Counting the bound states of the well r e^(−r) + 12e^(−2r)

In the continuum in three dimensions, H = −∇² + V(r) (ħ = 1, mass ½), with V(r) = −30(r e^(−r) + 12e^(−2r)). For E = 0, −30 and −80, limit the number N(ℓ) of levels below E with angular momentum ℓ, and the total Σ(2ℓ + 1)N(ℓ).

Limits and their constants are rounded outwards to the digits shown (lower ones down, upper ones up), before being turned into whole counts. The tables' limits and the percentages come from the printed numbers.

In t = ln r, N(ℓ) counts the levels of −d²/dt² − q below −λ², where λ = ℓ + ½ and q = r²(E − V). At E = 0, q = 30r²(r + 12e^(−r))e^(−r), which peaks at r ≈ 1.4. As q ≤ 63.24 ≤ 8.5², only ℓ ≤ 7 can count (Hardy). Each nodal interval needs its own share of ∫q₊^p dt, where q₊ = max(q, 0) (Bargmann for p = 1, otherwise Glaser–Martin–Grosse–Thirring):
∫q₊ dt = 150, times 1/2, gives N ≤ 75.00/λ
∫q₊² dt = 20575/3 ≈ 6858.3, times 3/16, gives N ≤ 1286/λ³
∫q₊⁴ dt ≈ 1.9656×10⁷, times 945/8192, gives N ≤ 2268000/λ⁷
∫√q₊ dt ≈ 26.309, times 2/π, gives N ≤ 16.75, as V is monotonic (Calogero–Cohn)
Solvable wells in t, with y ∝ r^b, give both limits. Pöschl and Teller's c + Ay/(1 + y)² has ⌈(√(A + b²/4) − 2√(λ² − c))/b − ½⌉ levels. A negative count means none. Interval arithmetic proves:
(a) Aimed at ℓ = 5, y = r/1.4 allows q ≥ −58.22 + 480y/(1 + y)², so N ≥ ⌈21.414 − 2√(λ² + 58.22)⌉.
(b) Aimed at ℓ = 0, y = (r/1.3)^(3/2) allows q ≥ −12.49 + 300y/(1 + y)², so N ≥ ⌈11.057 − 4√(λ² + 12.49)/3⌉.
(c) Aimed at ℓ = 5, y = (r/1.5)^(3/2) allows q ≤ 0.23 + 264y/(1 + y)², so N ≤ ⌈10.344 − 4√(λ² − 0.23)/3⌉.
(d) Aimed at ℓ = 0, y = (r/1.4)^(3/2) allows q ≤ 272y/(1 + y)², so N ≤ ⌈10.507 − 4λ/3⌉.
The table has the three integral limits that depend on λ, which are to be rounded down, and the lettered ones, which are to be rounded up. Then come the range that all the limits prove, Calogero and Cohn's included, and the true N from a validated node count.
ℓ | p=1 | p=2 | p=4 | (a) | (b) | (c) | (d) | proved | N
0 | 150 | 10300 | 291000000 | 6.12 | 6.29 | 10.16 | 9.85 | 7–10 | 8
1 | 50.0 | 382 | 133000 | 5.86 | 5.93 | 8.45 | 8.51 | 6–9 | 7
2 | 30.0 | 82.4 | 3720 | 5.35 | 5.28 | 7.08 | 7.18 | 6–8 | 6
3 | 21.5 | 29.995 | 353 | 4.62 | 4.42 | 5.73 | 5.85 | 5–6 | 5
4 | 16.7 | 14.2 | 60.7 | 3.69 | 3.42 | 4.38 | 4.51 | 4–5 | 4
5 | 13.7 | 7.73 | 14.9 | 2.60 | 2.34 | 3.04 | 3.18 | 3–4 | 3
6 | 11.6 | 4.69 | 4.63 | 1.36 | 1.19 | 1.71 | 1.85 | 2 | 2
7 | 10.0 | 3.05 | 1.70 | 0.01 | 0.002 | 0.37 | 0.51 | 1 | 1
The total, 204, is bracketed by 7 + 18 + 30 + 35 + 36 + 33 + 26 + 15 = 200 and 10 + 27 + 40 + 42 + 45 + 44 + 26 + 15 = 249. For ℓ ≤ 7, Bargmann alone allows 1177, and all the integrals 526. Numerically, as λ rises from ½, N drops at λ ≈ 1.310, 2.459, 3.490, 4.434, 5.307, 6.113, 6.864 and 7.593. These have Σλ ≈ 37.570 and Σλ³ ≈ 1285.9, which are 50% and 99.99% of their Lieb–Thirring limits, 75.00 and 1286.

At E = −30, q = 30r²(−1 + r e^(−r) + 12e^(−2r)), which peaks at r ≈ 0.77 and vanishes at 1.45. As q ≤ 34.32 ≤ 6.5², only ℓ ≤ 5 can count. The integrals are about 49.872, 1196.9, 994680 and 12.475, so N ≤ 24.94/λ, 224.5/λ³, 114800/λ⁷ and 7.95.
Morse's c + A(2y − y²) has ⌈(√A − √(λ² − c))/|b| − ½⌉ levels.
(a) Aimed at ℓ = 4, y = r/0.77 allows q ≥ −17.73 + 52(2y − y²), so N ≥ ⌈6.711 − √(λ² + 17.73)⌉.
(b) Aimed at ℓ = 0, y = (r/0.82)^(5/4) allows q ≥ −2.24 + 34(2y − y²), so N ≥ ⌈4.164 − 4√(λ² + 2.24)/5⌉.
(c) Aimed at ℓ = 4, y = (r/0.73)³ allows q ≤ 10.28 + 100y/(1 + y)², so N ≤ ⌈2.871 − 2√(λ² − 10.28)/3⌉ for λ² > 10.28.
(d) Aimed at ℓ = 0, y = (r/0.71)² allows q ≤ 0.07 + 140y/(1 + y)², so N ≤ ⌈5.438 − √(λ² − 0.07)⌉.
ℓ | p=1 | p=2 | p=4 | (a) | (b) | (c) | (d) | proved | N
0 | 49.9 | 1800 | 14700000 | 2.47 | 2.90 | none | 5.02 | 3–6 | 4
1 | 16.7 | 66.6 | 6720 | 2.24 | 2.46 | none | 3.97 | 3–4 | 3
2 | 9.98 | 14.4 | 189 | 1.81 | 1.83 | none | 2.96 | 2–3 | 2
3 | 7.13 | 5.24 | 17.9 | 1.23 | 1.11 | 1.94 | 1.95 | 2 | 2
4 | 5.55 | 2.47 | 3.08 | 0.54 | 0.37 | 0.77 | 0.95 | 1 | 1
5 | 4.54 | 1.35 | 0.76 | −0.22 | −0.40 | −0.10 | −0.05 | 0 | 0
The total, 46, is bracketed by 3 + 9 + 10 + 14 + 9 = 45 and 6 + 12 + 15 + 14 + 9 = 56.

At E = −80, q = 10r²(−8 + 3r e^(−r) + 36e^(−2r)), which peaks at r ≈ 0.49 and vanishes at 0.825. As q ≤ 15.4 ≤ 4.5², only ℓ ≤ 3 can count. The integrals are about 20.036, 212.52, 35215 and 7.6405, so N ≤ 10.02/λ, 39.85/λ³, 4063/λ⁷ and 4.87.
(a) Aimed at ℓ = 2, y = (r/0.49)^(5/4) allows q ≥ −3.85 + 19(2y − y²), so N ≥ ⌈2.987 − 4√(λ² + 3.85)/5⌉.
(b) Aimed at ℓ = 0, y = (r/0.49)^(3/2) allows q ≥ −0.68 + 16(2y − y²), so N ≥ ⌈13/6 − 2√(λ² + 0.68)/3⌉.
(c) Aimed at ℓ = 2, y = (r/0.44)³ allows q ≤ 2.49 + 56y/(1 + y)², so N ≤ ⌈2.045 − 2√(λ² − 2.49)/3⌉ for λ² > 2.49.
(d) Aimed at ℓ = 0, y = (r/0.38)^(5/2) allows q ≤ 0.15 + 76y/(1 + y)², so N ≤ ⌈3.023 − 4√(λ² − 0.15)/5⌉.
ℓ | p=1 | p=2 | p=4 | (a) | (b) | (c) | (d) | proved | N
0 | 20.1 | 319 | 521000 | 1.36 | 1.52 | none | 2.78 | 2–3 | 2
1 | 6.68 | 11.9 | 238 | 1.01 | 1.02 | none | 1.87 | 2 | 2
2 | 4.01 | 2.56 | 6.66 | 0.44 | 0.41 | 0.76 | 1.05 | 1 | 1
3 | 2.87 | 0.93 | 0.64 | −0.23 | −0.24 | −0.03 | 0.25 | 0 | 0
The total, 13, is bracketed by 2 + 6 + 5 = 13 and 3 + 6 + 5 = 14.